Temple and Schur bounds for Cr₄ as an open chain of 4

All 4 sites are Cr³⁺ (s = 3/2). H = Σ J Sᵢ·Sⱼ over 3 bonds (model values, cm⁻¹):
J = 7 on 2–3, 3–4
J = 5 on 1–2
Bound E(S), the lowest energy of total spin S, and find the ground state's spin.

Bounds are rounded outwards (lower ones down, upper ones up), and the squared elements w and the terms of Schur's sum are rounded up. Errors and differences come from the printed numbers.

With S(…) summing spins, H is H₀ = 7 S(2,4)·S₃ plus V = 5 S₁·S₂. If S(2,4) and S(2,3,4) have spins a and b, H₀ has Kambe's levels ε = −3.5 a(a+1) + 3.5 b(b+1) − 13.125. Also 5 S₁·S₂ ≥ −5×(3/2)×(3/2 + 1) = −18.75.

By Weyl, a sector's nth level is at least its nth ε − 18.75; ρ is this bound for n = 2. Its first Kambe state has ⟨H⟩ = η ≥ E, where each bond of V adds J × projection factors × the dot product of the groups it joins. V's squared elements w to other states follow from 6j symbols, and only nonzero ones are listed. Temple gives E ≥ η − Σw/(ρ − η) if η < ρ. The Schur complement gives E ≥ L if L < ρ and Σ w/(ε − 18.75 − L) ≤ η − L.

S = 0, 4 multiplets: (a, b) = (3, 3/2) at ε = −42, (2, 3/2) at −21, (1, 3/2) at −7, (0, 3/2) at 0.
  η = −42 + 5×(4/5)×(−15/4) = −57, and ρ = −39.75.
  To (2, 3/2) at −21: w = 5²×63/80 < 19.69
  Temple: E ≥ −57 − 19.69/17.25 ≥ −58.142.
  Schur: L = −58.075 works, as 19.69/18.325 ≤ 1.0745 ≤ 1.075.

S = 1, 9 multiplets: (a, b) = (3, 3/2) at ε = −42, (2, 1/2) at −31.5, (3, 5/2) at −24.5, (2, 3/2) at −21, …
  η = −42 + 5×(4/5)×(−11/4) = −53, and ρ = −50.25.
  To (2, 1/2) at −31.5: w = 5²×7/8 = 21.875
  To (3, 5/2) at −24.5: w = 5²×9/25 = 9
  To (2, 3/2) at −21: w = 5²×847/2000 = 10.5875
  To (2, 5/2) at −3.5: w = 5²×9/1000 = 0.225
  Temple: E ≥ −53 − 41.6875/2.75 ≥ −68.160, worse than Weyl's −60.75.
  Schur: L = −57.335 works, as 21.875/7.085 + 9/14.085 + 10.5875/17.585 + 0.225/35.085 ≤ 3.087509 + 0.638978 + 0.602076 + 0.006413 = 4.334976 ≤ 4.335.

S = 2, 11 multiplets: (a, b) = (3, 3/2) at ε = −42, (2, 1/2) at −31.5, (3, 5/2) at −24.5, (2, 3/2) at −21, …
  η = −42 + 5×(4/5)×(−3/4) = −45, and ρ = −50.25.
  To (2, 1/2) at −31.5: w = 5²×63/40 = 39.375
  To (3, 5/2) at −24.5: w = 5²×21/25 = 21
  To (2, 3/2) at −21: w = 5²×63/2000 = 0.7875
  To (2, 5/2) at −3.5: w = 5²×21/1000 = 0.525
  Temple fails, as η ≥ ρ.
  Schur: L = −55.051 works, as 39.375/4.801 + 21/11.801 + 0.7875/15.301 + 0.525/32.801 ≤ 8.2015 + 1.7796 + 0.0515 + 0.0161 = 10.0487 ≤ 10.051.

S = 3, 10 multiplets: (a, b) = (3, 3/2) at ε = −42, (3, 5/2) at −24.5, (2, 3/2) at −21, (1, 3/2) at −7, …
  η = −42 + 5×(4/5)×(9/4) = −33, and ρ = −43.25.
  To (3, 5/2) at −24.5: w = 5²×24/25 = 24
  To (2, 3/2) at −21: w = 5²×567/2000 = 7.0875
  To (2, 5/2) at −3.5: w = 5²×3/125 = 0.6
  Temple fails, as η ≥ ρ.
  Schur: L = −45.407 works, as 24/2.157 + 7.0875/5.657 + 0.6/23.157 ≤ 11.1266 + 1.2529 + 0.026 = 12.4055 ≤ 12.407.

Diagonalization certifies −57.70550 ≤ E(0) ≤ −57.70549. Errors from that upper end, relative to η − E ≈ −57 + 57.70549 = 0.70549, with Schur and Ritz keeping the lowest Kambe states exactly:
  Weyl: ≥ −60.75 (432%)
  Temple: ≥ −58.142 (62%)
  1 state: ≥ −58.075 (52%), ≤ −57 (100%)
  2 states: ≥ −57.721 (2.2%), ≤ −57.674 (4.5%)
  3 states: ≥ −57.70619 (0.099%), ≤ −57.7041 (0.20%)
Second-order perturbation theory, −57 − 19.69/21 ≈ −57.938, is too low by 33% of η − E.

For other spins Weyl gives E(4) ≥ −43.25 from (3, 5/2), E(5) ≥ −18.75 from (3, 7/2), E(6) ≥ 12.75 from (3, 9/2). So S = 0 is lowest, by between −57.335 + 57.70549 = 0.37049 and −53 + 57.7055 = 4.7055 cm⁻¹.